Ground-state bootstrap of a loop of three Josephson junctions

Superconducting islands 1 and 2 and the ground, 0, are joined by the junctions 1–0, 1–2 (area 0.75, flux phase π) and 2–0. A junction of the default area, 1, has capacitance C and Josephson energy 4, in units of e²/2C. H = 4nᵀc⁻¹n + V, where c is the capacitance matrix in units of C, nⱼ = −i ∂/∂φⱼ counts Cooper pairs, with no cut-off, and
  V = −4 cos φ₁ − 4 cos φ₂ + 3 cos(φ₁ − φ₂).
Bound the ground energy E₀ on both sides.

Bounds, including derived ones, are rounded outwards (lower ones down, upper ones up). Gaps and growth factors come from the printed numbers.

Here c = [1.75, −0.75; −0.75, 1.75], so the charging energy is 2.8n₁² + 2.4n₁n₂ + 2.8n₂². The ground state is invariant under (φ₁, φ₂) → (−φ₁, −φ₂) and (φ₁, φ₂) → (φ₂, φ₁). For an angle θ, write i[H, θ] = 2κm with [θ, m] = i, and V′ = i[m, V]. The stationarity of m sin tθ is the recursion 2κt⟨m cos tθ m⟩ = ⟨V′ sin tθ⟩ − ½κt³⟨cos tθ⟩. For instance, at t = 1:
  θ = φ₁: κ = 2.8, m = (7n₁ + 3n₂)/7, V′ = (28 sin φ₁ + 12 sin φ₂ − 12 sin(φ₁ − φ₂))/7
    ⟨m cos θ m⟩ = (70 − 49⟨cos φ₁⟩ − 30⟨cos φ₂⟩ − 70⟨cos 2φ₁⟩ − 30⟨cos(φ₁ + φ₂)⟩ + 30⟨cos(φ₁ − φ₂)⟩ + 30⟨cos(2φ₁ − φ₂)⟩)/196
  θ = φ₁ − φ₂: κ = 3.2, m = 0.5n₁ − 0.5n₂, V′ = 2 sin φ₁ − 2 sin φ₂ − 3 sin(φ₁ − φ₂)
    ⟨m cos θ m⟩ = (−15 + 10⟨cos φ₁⟩ + 10⟨cos φ₂⟩ − 16⟨cos(φ₁ − φ₂)⟩ − 10⟨cos(2φ₁ − φ₂)⟩ − 10⟨cos(φ₁ − 2φ₂)⟩ + 15⟨cos(2φ₁ − 2φ₂)⟩)/64

For a real periodic F, H is the local energy ε = (H exp F)/exp F plus a positive form in the operators ∂ⱼ − ∂ⱼF. Take
  F = 0.65 cos φ₁ + 0.65 cos φ₂ − 0.41 cos(φ₁ − φ₂)
  ∂₁F = −0.65 sin φ₁ + 0.41 sin(φ₁ − φ₂)
  ∂₂F = −0.65 sin φ₂ − 0.41 sin(φ₁ − φ₂)
  ε = −1.45196 − 1.7536 cos φ₁ − 1.7536 cos φ₂ + 0.5915 cos 2φ₁ + 0.507 cos(φ₁ + φ₂) + 1.181 cos(φ₁ − φ₂) + 0.5915 cos 2φ₂ − 0.4264 cos(2φ₁ − φ₂) − 0.4264 cos(φ₁ − 2φ₂) + 0.26896 cos(2φ₁ − 2φ₂)
A sum of squares proves ε ≥ −3.18, so E₀ ≥ −3.18. With more harmonics,
  F = 0.74 cos φ₁ + 0.74 cos φ₂ − 0.03 cos 2φ₁ − 0.01 cos(φ₁ + φ₂) − 0.39 cos(φ₁ − φ₂) − 0.03 cos 2φ₂
  ε = −1.78712 − 1.31232 cos φ₁ − 1.31232 cos φ₂ + 0.43064 cos 2φ₁ + 0.50224 cos(φ₁ + φ₂) + 1.09008 cos(φ₁ − φ₂) + 0.43064 cos 2φ₂ − 0.12432 cos 3φ₁ − 0.08288 cos(2φ₁ + φ₂) − 0.40848 cos(2φ₁ − φ₂) − 0.08288 cos(φ₁ + 2φ₂) − 0.40848 cos(φ₁ − 2φ₂) − 0.12432 cos 3φ₂ + 0.00504 cos 4φ₁ + 0.0024 cos(3φ₁ + φ₂) + 0.03744 cos(3φ₁ − φ₂) + 0.00472 cos(2φ₁ + 2φ₂) + 0.23904 cos(2φ₁ − 2φ₂) + 0.0024 cos(φ₁ + 3φ₂) + 0.03744 cos(φ₁ − 3φ₂) + 0.00504 cos 4φ₂
Now ε ≥ −2.98, so E₀ ≥ −2.98.

At level L, an operator O combines products of up to L of V's exponentials, and of up to L − 1 with one nⱼ. Every state has ⟨O†O⟩ ≥ 0, and the ground state is stationary and has ⟨O†[H, O]⟩ ≥ 0 too. The least and greatest ⟨H⟩ that they allow bound E₀, by exactly checked semidefinite duals. The gap is from the lower bound to the best trial energy, relative to the energy gained from V, −E₀ ≈ 2.73.

L | operators | lower, from ⟨O†O⟩ alone | lower | upper | gap | seconds
1 | 9 | −3.37 | −3.07 | none | 0.12 | 0.1
2 | 33 | −2.774 | −2.7375 | −1.48 | 0.0011 | 0.3
3 | 75 | −2.7374 | −2.734499 | −1.97 | 4.4×10⁻⁶ | 1

Trial states give E₀ ≤ −2.49 (a product state) and E₀ ≤ −2.734487 (all |nⱼ| ≤ 15). The bootstrap's upper bound can't pass about −2.35, the ground energy with n shifted by (0.5, 0.5), whose commutators are the same. With constraints left out at level 2:

restriction | lower | distance from the best trial energy grows by
no exponential multiplies an nⱼ | −2.790 | ×18
only multiples of one term's angle | −2.7430 | ×2.8
⟨O†[H, O]⟩ ≥ 0 only at level 1, stationarity kept | −2.769 | ×11
no product of two exponentials | −2.793 | ×19
no new operator uses φ₁ or φ₂ | −2.97 | ×78

The constraints bound other means too. The last two columns are uncertified.

mean of | certified at level 2, with ⟨H⟩ ≤ the trial energy | an optimum of ⟨O†O⟩ ≥ 0 at level 1 | product state
cos φ₁ | [0.465, 0.489] | 0.49 | 0.56
cos(φ₁ − φ₂) | [−0.010, 0.031] | −0.11 | 0.32
n₁² | [0.1827, 0.1925] | 0.17 | 0.19
n₁n₂ | [−0.0053, 0.0032] | −0.022 | 0 within 10⁻⁴

O = −sin φ₁ + sin φ₂ − 0.8 sin(φ₁ − φ₂) has zero mean, ⟨O[H, O]⟩ ≤ 4.628 and ⟨O²⟩ ≥ 2.444, so E₁ − E₀ ≤ 1.894 (diagonalization gives 1.690). With a flux phase of 0 on junction 1–2 instead, level 2 and a trial state put E₀ in [−5.752, −5.738], lower by at least 3.00. With a flux phase of π/2 on junction 1–2 instead, level 2 and a trial state put E₀ in [−4.7225, −4.7129], lower by at least 1.97. The harmonic approximation min V + ½Σω, with min V ≈ −5.667 and ω ≈ 3.27, 4.62, gives −1.722, which is provably too high.